Weighted Anderson clusters for the spin-2 Heisenberg J₁–J₂ chain

Each site n ∈ ℤ has a spin Sₙ of length 2 (ħ = 1), and

H = Σₙ [Sₙ·Sₙ₊₁ + 2 Sₙ·Sₙ₊₂].

Bound the ground-state energy per site, e, by sharing each coupling among its copies in a finite cluster, equally and then optimally.

Gaps come from the printed, rounded bounds. A tiny safety margin can put a bound just below a level that is a round number.

If the translates of K add up to H, then e is at least K's lowest level. All bounds are verified and rounded outwards. On S₁…S₄, equal shares give

K = (1/3) (S₁·S₂ + S₂·S₃ + S₃·S₄) + S₁·S₃ + S₂·S₄.

The lowest sectors of K begin at −12.665 for total spin 0 (5 multiplets), −11.928 for 1 (12), −10.510 for 2 (16) and −8.402 for 3 (17). So e ≥ −12.665.

The lowest multiplet has ⟨S₁·S₂⟩ = −3.35, ⟨S₂·S₃⟩ = 3.08 and ⟨S₃·S₄⟩ = −3.35. To first order, moving part of a positive coupling to a copy with a higher mean raises the level. Optimizing and rounding gives

K = 0.25 S₁·S₂ + 0.5 S₂·S₃ + 0.25 S₃·S₄ + S₁·S₃ + S₂·S₄.

The lowest sectors of K begin at −12.00000 for total spin 0, −11.449 for 1, −10.161 for 2 and −8.155 for 3. So e ≥ −12.00001. This cluster's −12 in the table below was confirmed in exact arithmetic.

Matrix-product states of bond dimension χ give e ≤ −8.664 (χ = 2), −9.276 (χ = 4), −9.494 (χ = 8), −9.556 (χ = 16), −9.620 (χ = 32) and −9.647 (χ = 48). The table has each cluster's lower bound with equal shares, that level's total spin, and the bound with optimized shares. A gap is the distance to −9.647 as a fraction of |e| ≈ 9.647.

cluster | states | equal shares | total spin | gap | optimized | gap | time
S₁S₂S₃ | 125 | −12 | 2 | 24% | −12 | 24% | 0.01 s
S₁…S₄ | 625 | −12.665 | 0 | 31% | −12 | 24% | 0.01 s
S₁…S₅ | 3125 | −10.917 | 2 | 13% | −10.274 | 6.5% | 0.09 s
S₁…S₆ | 15625 | −10.999 | 0 | 14% | −10.233 | 6.1% | 0.5 s

So −10.233 ≤ e ≤ −9.647. The lower bound comes from the row S₁…S₆, by a separate certificate that is not printed. On S₁…S₅ optimizing gains 0.643. With the rest kept equal, reweighting Sₙ·Sₙ₊₁ alone recovers 35% of the unrounded gain; Sₙ·Sₙ₊₂ alone, 71% (separate gains need not add up).

On S₁…S₆, the rounded shares below, listed from left to right, prove e ≥ −10.234. This cluster's −10.233 in the table above uses the shares before rounding. At the optimum, some state of the lowest level gives all copies of a term one mean. The means are uncertified.

term | copies' means at equal shares | new shares | common mean at the optimum | trial state
Sₙ·Sₙ₊₁ | −4.60, 3.32, −3.12, 3.32, −4.60 | 0.1, 0.25, 0.3, 0.25, 0.1 | −0.483 | −0.351
Sₙ·Sₙ₊₂ | −4.75, −5.12, −5.12, −4.75 | 0.48, 0.52, 0.52, 0.48 | −4.875 | −4.648

Periodic rings have the uncertified energies per site −7.2278 for 5 sites (above [−10.233, −9.647]) and −7.5995 for 6 (above).

With coupling J on Sₙ·Sₙ₊₂, the cluster S₁…S₄ has these rounded best shares. The upper bounds use χ ≤ 16.

J | equal-share bound | shares of Sₙ·Sₙ₊₁ | Sₙ·Sₙ₊₂ | e ≥ | e ≤
0.5 | −4.537 | 0.25, 0.5, 0.25 | 0.25, 0.25 | −4 | −3.639
1 | −7.074 | 0.25, 0.5, 0.25 | 0.5, 0.5 | −6.174 | −5.164
3 | −18.466 | 0.5, 0.5, 0 | 1.5, 1.5 | −18 | −14.239
4 | −24.353 | 0.5, 0.5, 0 | 2, 2 | −24 | −18.947